A particle in a polyiamond of 39 triangles

·· ·· ·· ·· ·· ▲A ·· ·· ··
·· ·· ·· ▼B ▲C ▼D ▲E ▼F ▲G
▼H ▲I ▼J ▲K ▼L ▲M ▼N ▲O ▼P
·· ▼Q ▲R ▼S ▲T ▼U ▲V ▼W ▲X
▼Y ▲Z ▼a ▲b ▼c ▲d ▼e ▲f ▼g
▲h ▼i ▲j ▼k ▲l ▼m ·· ·· ··

These equilateral triangles of side 1 are joined along their common edges. Bound the lowest eigenvalue λ₁ of the continuum −∇² with hard walls. Is the uncorrected Crouzeix–Raviart level a lower bound?

Bounds are rounded outwards (lower ones down, upper ones up), and the tabulated levels μ are rounded down. Gaps and percentages come from the printed numbers.

The area is 39√3/4, so Faber–Krahn gives λ₁ ≥ 1.075. Along the three lattice directions, chord lengths ℓ are at most (6, 5, 4) in K, L and a; (5, 5, 4) in M, N, O, b, c, d and e; (6, 4, 4) in R and S. Each chord costs at least π²/ℓ², |∇ψ|² is 2/3 of the three squared derivatives' sum, and no triangle, listed or not, has a smaller Σ1/ℓ² than the first, so λ₁ ≥ (2π²/3)(1/36 + 1/25 + 1/16) ≥ 0.8571.

Crouzeix–Raviart functions are linear on each triangle and match only at edge midpoints. Their lowest level μ obeys μu = 16u − 4s, where s sums u over the other edges of an edge's two triangles. By Collatz–Wielandt, the largest s/u for any positive u on the 48 inner edges bounds μ from below:

edge | u | s | s/u ≤
AD | 19 | 35 + 35 = 70 | 3.685
BC | 24 | 35 + 52 = 87 | 3.625
CD | 35 | 19 + 24 + 52 + 35 = 130 | 3.715
CL | 52 | 24 + 35 + 62 + 71 = 192 | 3.693
DE | 35 | 19 + 35 + 26 + 49 = 129 | 3.686
EF | 26 | 35 + 49 + 10 = 94 | 3.616
EN | 49 | 35 + 26 + 68 + 52 = 181 | 3.694
FG | 10 | 26 + 11 = 37 | 3.700
GP | 11 | 10 + 30 = 40 | 3.637
HI | 10 | 19 + 18 = 37 | 3.700
IJ | 19 | 10 + 18 + 40 = 68 | 3.579
IQ | 18 | 10 + 19 + 36 = 65 | 3.612
JK | 40 | 19 + 62 + 65 = 146 | 3.650
KL | 62 | 52 + 40 + 65 + 71 = 228 | 3.678
KS | 65 | 40 + 62 + 62 + 77 = 241 | 3.708
LM | 71 | 52 + 62 + 68 + 80 = 262 | 3.691
MN | 68 | 49 + 71 + 80 + 52 = 252 | 3.706
MU | 80 | 71 + 68 + 83 + 75 = 297 | 3.713
NO | 52 | 49 + 68 + 30 + 46 = 193 | 3.712
OP | 30 | 11 + 52 + 46 = 109 | 3.634
OW | 46 | 52 + 30 + 57 + 31 = 170 | 3.696
QR | 36 | 18 + 62 + 51 = 131 | 3.639
RS | 62 | 65 + 36 + 51 + 77 = 229 | 3.694
Ra | 51 | 36 + 62 + 38 + 52 = 188 | 3.687
ST | 77 | 65 + 62 + 83 + 76 = 286 | 3.715
TU | 83 | 80 + 77 + 76 + 75 = 308 | 3.711
Tc | 76 | 77 + 83 + 62 + 60 = 282 | 3.711
UV | 75 | 80 + 83 + 57 + 58 = 278 | 3.707
VW | 57 | 46 + 75 + 58 + 31 = 210 | 3.685
Ve | 58 | 75 + 57 + 50 + 33 = 215 | 3.707
WX | 31 | 46 + 57 + 12 = 115 | 3.710
Xg | 12 | 31 + 13 = 44 | 3.667
YZ | 16 | 38 + 21 = 59 | 3.688
Za | 38 | 51 + 16 + 21 + 52 = 140 | 3.685
Zi | 21 | 16 + 38 + 10 + 14 = 78 | 3.715
ab | 52 | 51 + 38 + 62 + 42 = 193 | 3.712
bc | 62 | 76 + 52 + 42 + 60 = 230 | 3.710
bk | 42 | 52 + 62 + 21 + 21 = 156 | 3.715
cd | 60 | 76 + 62 + 50 + 34 = 222 | 3.700
de | 50 | 58 + 60 + 34 + 33 = 185 | 3.700
dm | 34 | 60 + 50 + 15 = 125 | 3.677
ef | 33 | 58 + 50 + 13 = 121 | 3.667
fg | 13 | 12 + 33 = 45 | 3.462
hi | 10 | 21 + 14 = 35 | 3.500
ij | 14 | 21 + 10 + 21 = 52 | 3.715
jk | 21 | 42 + 14 + 21 = 77 | 3.667
kl | 21 | 42 + 21 + 15 = 78 | 3.715
lm | 15 | 34 + 21 = 55 | 3.667

So μ ≥ 16 − 4×26/7 = 8/7, from CD, ST, Zi, bk, ij and kl. Liu's bound 1/λ₁ ≤ 1/μ + (0.1893h)² allows for what such functions miss on triangles of side h. With h = 1 it gives λ₁ ≥ 1.097. From above, take a continuous piecewise linear ψ with these values on the lattice with h = 1/2, where dots lie on the wall:

                         ·
                       ·   ·
             ·   ·   ·   2   ·   ·   ·
               ·   3   6   6   5   3   ·
 ·   ·   ·   ·   ·   8  11  10   7   3   ·
   ·   1   4   7  11  15  15  12   6   ·
     ·   4   9  14  18  19  16  10   ·
       ·   7  14  18  20  18  13   6   ·
 ·   ·   ·  10  16  19  18  14   9   3   ·
   ·   2   6  12  15  15  11   7   3   ·
     ·   4   7  10  10   7   ·   ·   ·
   ·   1   3   5   5   4   ·
 ·   ·   ·   ·   ·   ·   ·

With Σψ² = 6641 and Σψψ′ = 18120 over neighbouring pairs, λ₁ ≤ 32(19923 − 18120)/(19923 + 18120) ≤ 1.517. On finer meshes, the same two methods give:

h | edges | μ | lower | upper | gap/upper | time
1/2 | 213 | 1.329 | 1.313 | 1.506 | 13% | 10 ms
1/4 | 894 | 1.37546 | 1.3712 | 1.4403 | 4.8% | 20 ms
1/8 | 3660 | 1.3932 | 1.3921 | 1.4181 | 1.8% | 70 ms
1/16 | 14808 | 1.4002 | 1.3999 | 1.4101 | 0.72% | 0.9 s (also bounding λ₂ to λ₅)

Given λ₂ ≥ 2.85 from the last mesh, Lehmann–Goerisch with 3253 quartic functions narrows this to 1.404951 ≤ λ₁ ≤ 1.404995.

At h = 1, μ ≈ 1.211. With λ₁ ≈ 1.4050, and from h = 1 to 1/16, μ/λ₁ − 1 is −14%, −5.4%, −2.1%, −0.84% and −0.34%. So μ isn't seen to exceed λ₁ on these meshes, though only Liu's term guarantees a bound. That term accounts for 17% of the slack at h = 1/2 and 5.9% at 1/16.